Bose–Bose mixture on the zigzag chain at filling 1/2 + 1/2

Each site of the infinite zigzag chain (short bonds join i to i + 1, and long bonds i to i + 2) holds any number of bosons a and b, with n = n_a + n_b. A site has 2 short bonds and 2 long bonds.
H = −Σ_short K_ij − ¼ Σ_long K_ij + Σ u_i, with K_ij = a_i†a_j + b_i†b_j + h.c. and u = (5/2)n_a(n_a − 1) + 5n_b(n_b − 1) + (5/2)n_a n_b.
Bound e, the lowest energy per site at mean density ⟨n_a⟩ = 1/2 and ⟨n_b⟩ = 1/2.

Bounds and percentage ranges are rounded outwards (lower ends down, upper ends up). Gaps and other percentages come from the printed numbers.

Anderson's bound writes H as a sum of overlapping cluster Hamiltonians h, each at least its lowest level. Single bonds need no chemical potential here. Each h conserves N = Σ n, so small N can be diagonalized (levels at or near the minimum are rounded down, to certified floors). For the tail of large N, h is bounded by a sum of one-site floors, since ±K_ij ≤ n_i + n_j, and minimizing over the composition gives u ≥ (35/16)n² − (5/2)n_a − 5n_b. Of the coefficients of n_a and n_b, the lower is used for n.
A short bond has h = −K₁₂ + 0.4(u₁ + u₂). On |a, b⟩, |ab, 0⟩ (symmetrized) it is [0, −2; −2, 1]. For N = 0…6 the lowest levels, with their (N_a, N_b), are 0, −1 (1, 0), −1.5616 (1, 1), −1.29 (2, 1), −0.086 (2, 2), 1.679 (3, 2), 4.397 (4, 2). For whole n the floor is 0.875n² − 3n ≥ 3n − 10.125 on each end, so h ≥ 3N − 20.25, which is at least 0.75 from N = 7 on.
A long bond has 1/4 times the h of a short bond.
So e ≥ −1.5616 − 0.3904 ≥ −1.952.

Trial states bound e from above. The best Gutzwiller product of one-site states that was found has probabilities P(0), P(1), … ≈ 0.222, 0.570, 0.193, 0.014, 0.001, <0.001, … with |⟨a⟩| = 0.65 and |⟨b⟩| = 0.60. From its unrounded amplitudes, on-site energy 0.816 and hopping −1.971 give e ≤ −1.155. Products of clusters of 2 sites, holding 1/2 of the short bonds, give −1.201. Matrix-product states of bond dimension 2, 4 and 8 give −1.261, −1.315 and −1.329.

In the table, a cluster's bonds first have equal weights within a class, each with its share of its ends. Then each u, n_a, n_b and bond gets its own weight. The chemical potential is optimized for every entry. Sectors up to the listed N are certified one by one, on symmetric states, which hold the lowest level by Perron–Frobenius. Gaps from the reweighted bounds to −1.329 are relative to T = 2.06, the size of the hopping energy in the matrix-product state.
clusters | sites | N ≤ | states in the largest sector | e ≥ (equal) | e ≥ (reweighted) | gap | seconds
bonds | 2, 2 | 18 | 50 | −1.952 | −1.952 | 30% | 2
pairs of adjacent bonds of one class | 3, 3 | 11 | 300 | −1.596 | −1.590 | 13% | 3
triangles | 3 | 11 | 300 | −1.577 | −1.577 | 12% | 2
two triangles on one bond | 4 | 14 | 7200 | −1.521 | −1.509 | 8.7% | 14

Once averaged over the lattice's symmetries, a state has the same ⟨n⟩, ⟨u⟩ and ⟨K⟩ throughout each class, and reweighting exploits that. The optimum of the equally weighted two triangles on one bond has these uncertified averages:
part | averages | its best share of the class's u or K
α: 2 sites of degree 2 | ⟨n⟩ = 1.00, ⟨u⟩ = 0.621 | 0.24
β: 2 sites of degree 3 | ⟨n⟩ = 1.00, ⟨u⟩ = 0.692 | 0.76
2 short bonds α–β | ⟨K⟩ = 1.81 | 0.50
2 long bonds α–β | ⟨K⟩ = 1.66 | 1.00
1 short bond β–β | ⟨K⟩ = 1.71 | 0.50
After reweighting, ⟨u⟩ = 0.679 on sites, ⟨K⟩ = 1.76 on short bonds and ⟨K⟩ = 1.70 on long bonds. Leaving the weights of n, of u or of the bonds unoptimized gives −1.509, −1.517 or −1.519. With all weights free, also making equivalent sites agree on every P(n) up to n = 4 gives −1.508. At the reweighted optimum (−1.509) the 4-site cluster has N = 4, and P(n) ≈ 0.209, 0.591, 0.192, 0.008, <0.001, … on a site of degree 3, against 0.213, 0.585, 0.191, 0.011, <0.001, … in the matrix-product state. Thus −1.508 ≤ e ≤ −1.329, and the Gutzwiller bound is too high by 8.4% to 18% of T.

With the hopping scaled by s, using reweighted triangles:
s | e ≥ | Gutzwiller e ≤
1/4 | −0.148 | −0.004
1/2 | −0.540 | −0.269
3/4 | −1.037 | −0.682
5/4 | −2.140 | −1.663
3/2 | −2.718 | −2.194
2 | −3.901 | −3.305
As e is concave in s, the true hopping energy at s = 1 is at least (−3.901 + 1.329)/1 = −2.572 and at most (−1.329 + 0.54)/0.5 = −1.578.